Masses 1 and 10 with charges 1 and 2 in a 3D trap, at coupling 0.2

In the 3D continuum (ħ = 1), with no exchange symmetry imposed,
H = p₁²/2 + p₂²/20 + r₁²/2 + r₂² + 0.4/r₁₂.
Bound the lowest energy E.

Final and intermediate bounds are rounded outwards (lower ones down, upper ones up), with their coefficients rounded in the safe direction. Gaps come from the printed bounds.

1. No repulsion. Dropping the positive repulsion leaves independent oscillators, so E ≥ (3/2)(1 + √5/5) ≥ 2.1708.

2. Tangents. By convexity in r², g/r ≥ 3g/(2d) − gr²/(2d³):
d = 1.4: 0.4/r₁₂ ≥ 0.42857 − 0.146r₁₂²/2
The potential is then at least 0.42857 + Σ Kᵢⱼrᵢ·rⱼ/2, with K = [0.854, 0.146; 0.146, 1.854].

3. A sum of squares. For symmetric B and the mass matrix M, Σ ‖(∇ⱼ + (Br)ⱼ)ψ‖²/(2mⱼ) ≥ 0 says that the kinetic energy plus r·BM⁻¹Br/2 is at least (3/2)Σ Bᵢᵢ/mᵢ. B = [0.92, 0.11; 0.11, 4.28] leaves
K − BM⁻¹B = [0.00639, −0.00228; −0.00228, 0.01006],
which is diagonally dominant, hence nonnegative. Dropping it, E ≥ 0.42857 + (3/2)(0.92 + 4.28/10) ≥ 2.4505.

4. A Gaussian trial state. In exp(−r·Cr/20), ⟨pᵢ²⟩ = 0.15Cᵢᵢ, and each Cartesian component has the covariance 5C⁻¹. A component of rᵢⱼ has the variance σ² = 5(C⁻¹ᵢᵢ + C⁻¹ⱼⱼ − 2C⁻¹ᵢⱼ), and ⟨1/rᵢⱼ⟩ = √(2/π)/σ. Take C = [9, 1; 1, 42], whose leading minors are 9, 377, with C⁻¹ = [42, −1; −1, 9]/377.
Kinetic energy: 0.075(9 + 42/10) = 0.99
Trap: (15/2)(42 + 2·9)/377 ≤ 1.19364
Repulsion: √(150.8/π)·(0.4/√53) ≤ 0.38067
So E ≤ 0.99 + 1.19364 + 0.38067 ≤ 2.5644.

Result: 2.4505 ≤ E ≤ 2.5644. The gap is 28.9% of the trial energy's rise above step 1, 0.3936.

Second case. With no exchange symmetry imposed,
H = p₁²/2 + p₂²/20 + r₁²/2 + r₂² + 1/r₁₂.

1. No repulsion. Dropping the positive repulsion leaves independent oscillators, so E ≥ (3/2)(1 + √5/5) ≥ 2.170.

2. Tangents. By convexity in r², g/r ≥ 3g/(2d) − gr²/(2d³):
d = 1.5: 1/r₁₂ ≥ 1 − 0.297r₁₂²/2
The potential is then at least 1 + Σ Kᵢⱼrᵢ·rⱼ/2, with K = [0.703, 0.297; 0.297, 1.703].

3. A sum of squares. B = [0.83, 0.24; 0.24, 4.05] leaves
K − BM⁻¹B = [0.00834, 0.0006; 0.0006, 0.00515],
which is diagonally dominant, hence nonnegative. Dropping it, E ≥ 1 + (3/2)(0.83 + 4.05/10) ≥ 2.852.

4. A Gaussian trial state. Take C = [8, 3; 3, 40], whose leading minors are 8, 311, with C⁻¹ = [40, −3; −3, 8]/311.
Kinetic energy: 0.075(8 + 40/10) = 0.9
Trap: (15/2)(40 + 2·8)/311 ≤ 1.3505
Repulsion: √(124.4/π)·(1/√54) ≤ 0.8564
So E ≤ 0.9 + 1.3505 + 0.8564 ≤ 3.107.

Result: 2.852 ≤ E ≤ 3.107. The gap is 27.2% of the trial energy's rise above step 1, 0.937.

Third case. With no exchange symmetry imposed,
H = p₁²/2 + p₂²/20 + r₁²/2 + r₂² + 2/r₁₂.

1. No repulsion. As in the last case.

2. Tangents. By convexity in r², g/r ≥ 3g/(2d) − gr²/(2d³):
d = 1.7: 2/r₁₂ ≥ 1.7647 − 0.408r₁₂²/2
The potential is then at least 1.7647 + Σ Kᵢⱼrᵢ·rⱼ/2, with K = [0.592, 0.408; 0.408, 1.592].

3. A sum of squares. B = [0.75, 0.36; 0.36, 3.81] leaves
K − BM⁻¹B = [0.01654, 0.00084; 0.00084, 0.01079],
which is diagonally dominant, hence nonnegative. Dropping it, E ≥ 1.7647 + (3/2)(0.75 + 3.81/10) ≥ 3.461.

4. A Gaussian trial state. Take C = [7, 4; 4, 37], whose leading minors are 7, 243, with C⁻¹ = [37, −4; −4, 7]/243.
Kinetic energy: 0.075(7 + 37/10) = 0.8025
Trap: (15/2)(37 + 2·7)/243 ≤ 1.5741
Repulsion: √(97.2/π)·(2/√52) ≤ 1.5428
So E ≤ 0.8025 + 1.5741 + 1.5428 ≤ 3.920.

Result: 3.461 ≤ E ≤ 3.920. The gap is 26.2% of the trial energy's rise above step 1, 1.75.